Delsarte–Yudin bounds for 50 particles on the sphere S² with the flat-topped repulsion exp(−(r/0.6)³)

N = 50 classical particles lie on the unit sphere in ℝ³, and r is the chord between two. The energy E sums exp(−(r/0.6)³) over all 1225 pairs, and E₀ is its minimum. Particles may coincide.

Bounds are rounded outwards (lower ones down, upper ones up). Gaps and the slack on the trial come from the printed bounds.

Write exp(−(r/0.6)³) as f(t), with t = x·y = 1 − r²/2. The zonal polynomials of S² are P₁ = t, P₂ = (3t² − 1)/2, P₃ = (5t³ − 3t)/2, P₄ = (35t⁴ − 30t² + 3)/8, P₅ = (63t⁵ − 70t³ + 15t)/8, … By the addition theorem, each structure factor S_k = 1 + (1/25) Σ_pairs P_k(t) is a sum of squares. For h = Σ c_k P_k,
E = 1250 c₀ − 25 h(1) + Σ_pairs (f − h) + 25 Σ_(k≥1) c_k S_k,
so E₀ ≥ 1250 c₀ − 25 h(1) if h ≤ f and c₁, c₂, … ≥ 0. Numerically f = 0.0812 + 0.215 P₁ + 0.276 P₂ + 0.257 P₃ + 0.181 P₄ + 0.0896 P₅ + 0.0165 P₆ − 0.0236 P₇ − 0.0342 P₈ − 0.0278 P₉ + … The negative P₇ term rules out h = f.

Linear programs find h, and interval arithmetic proves h ≤ f. The dual optimum (uncertified) gives a particle w partners at each contact point t, and its first negative S_k shows the least degree worth trying next. Up to degree 1 nothing beats h = 0 noticeably.
degree | t (w) with w ≥ 0.01 | f(t) | lower bound | next S_k ≤ −0.002 (k ≤ 30) | seconds
2 | −1 (12.2), 0.306 (36.8) | <10⁻¹², 0.001 | 0.4 | S₃ = −25 | 0.02
3 | −0.587 (24.4), 0.543 (24.6) | 4×10⁻¹², 0.018 | 10.7 | S₄ = −17 | 0.04
4 | −1 (5.4), −0.307 (25), 0.652 (18.6) | <10⁻¹², 3×10⁻⁹, 0.068 | 31.5 | S₅ = −18 | 0.04
5 | −0.786 (13.2), −0.048 (21.2), 0.701 (14), 1 (0.58) | <10⁻¹², 8×10⁻⁷, 0.118, 1 | 55.78 | S₆ = −11 | 0.04
7 | −1 (2.5), −0.657 (13.5), −0.004 (17.8), 0.653 (13.7), 1 (1.5) | <10⁻¹², <10⁻¹², 2×10⁻⁶, 0.069, 1 | 61.36 | S₉ = −0.30 | 0.07
9 | −1 (2.5), −0.655 (13.6), 0 (17.8), 0.655 (13.6), 1 (1.5) | <10⁻¹², <10⁻¹², 2×10⁻⁶, 0.07, 1 | 61.36 | S₁₀ = −2.0 | 0.05
12 | −0.999 (2.5), −0.663 (13.2), −0.105 (7.8), 0.069 (10.7), 0.659 (13.4), 1 (1.5) | <10⁻¹², <10⁻¹², 2×10⁻⁷, 8×10⁻⁶, 0.074, 1 | 61.62 | S₁₉ = −0.11 | 0.07
30 | −0.999 (2.5), …, −0.092 (8.4), 0.075 (10), 0.66 (13.3), 1 (1.5) | <10⁻¹², …, 3×10⁻⁷, 9×10⁻⁶, 0.075, 1 | 61.62 | – | 0.1

The best of 300 descents puts the particles on 20 sites, to within r = 0.02: 10 sites holding 3 and 10 sites holding 2. Between sites t runs from −0.997 to 0.755. Its S_k start 0.0067, 0.0037, 0.027, 0.024, 0.25, 0.30, 4.0, 11, 2.1. Its verified energy gives 61.62 ≤ E₀ ≤ 63.97. Random positions average 99.53, so the correlation energy (the amount that the upper bound saves) is 35.56. Relative to the correlation energy, the gap is 179% at degree 2, 150% at 3, 91% at 4, 23% at 5, 7.3% at 7, 7.3% at 9, 6.6% at 12 and 6.6% at 30.

A short certificate is exactly
h = 0.06905 + 0.1875 P₁ + 0.2441 P₂ + 0.2293 P₃ + 0.1619 P₄ + 0.0832 P₅ + 0.0249 P₆,
with h ≤ f proved on 28 subintervals. It has h(1) = 0.99995 against f(1) = 1, so E₀ ≥ 61.31. Its slack on the trial is 2.66. From unrounded values, the S_k supply 38.3% of that, including S₃ (5.8%), S₄ (3.6%), S₅ (19.8%) and S₆ (7.0%). The table shares out the rest, assigning the trial's pairs to the nearest local minimum of f − h.
t | P₁, P₂, P₃, P₄, P₅, P₆ | f | h | pairs | share of slack
−1 | −1, 1, −1, 1, −1, 1 | <10⁻¹² | −0.00005 | 80 | 4.4%
−0.657 | −0.657, 0.147, 0.277, −0.429, 0.286, 0.013 | <10⁻¹² | −0.00003 | 297 | 5.1%
−0.003 | −0.003, −0.5, 0.004, 0.375, −0.006, −0.312 | 2×10⁻⁶ | −0.00007 | 472 | 23.8%
0.653 | 0.653, 0.14, −0.283, −0.429, −0.277, 0.025 | 0.06880 | 0.06879 | 336 | 28.3%
1 | 1, 1, 1, 1, 1, 1 | 1.00000 | 0.99995 | 40 | 0.1%

The same h gives E₀ ≥ 0.034525N² − 0.499975N for every N.
N | lower | trial's sites × occupancy | upper
48 | 55.54 | 8×3 + 12×2 | 58.00
49 | 58.39 | 9×3 + 11×2 | 61.09
50 | 61.31 | 10×3 + 10×2 | 63.97
51 | 64.30 | 9×3 + 12×2 | 67.08
52 | 67.35 | 12×3 + 8×2 | 70.20

Must particles come close? If all pairs have r ≥ r₀, h ≤ f is only needed there, and degree 30 gives E ≥ 61.89 for r₀ = 0.05, E ≥ 62.95 for r₀ = 0.1 and E ≥ 66.33 for r₀ = 0.2. The last exceeds the upper bound, so every ground state has a pair with r < 0.2.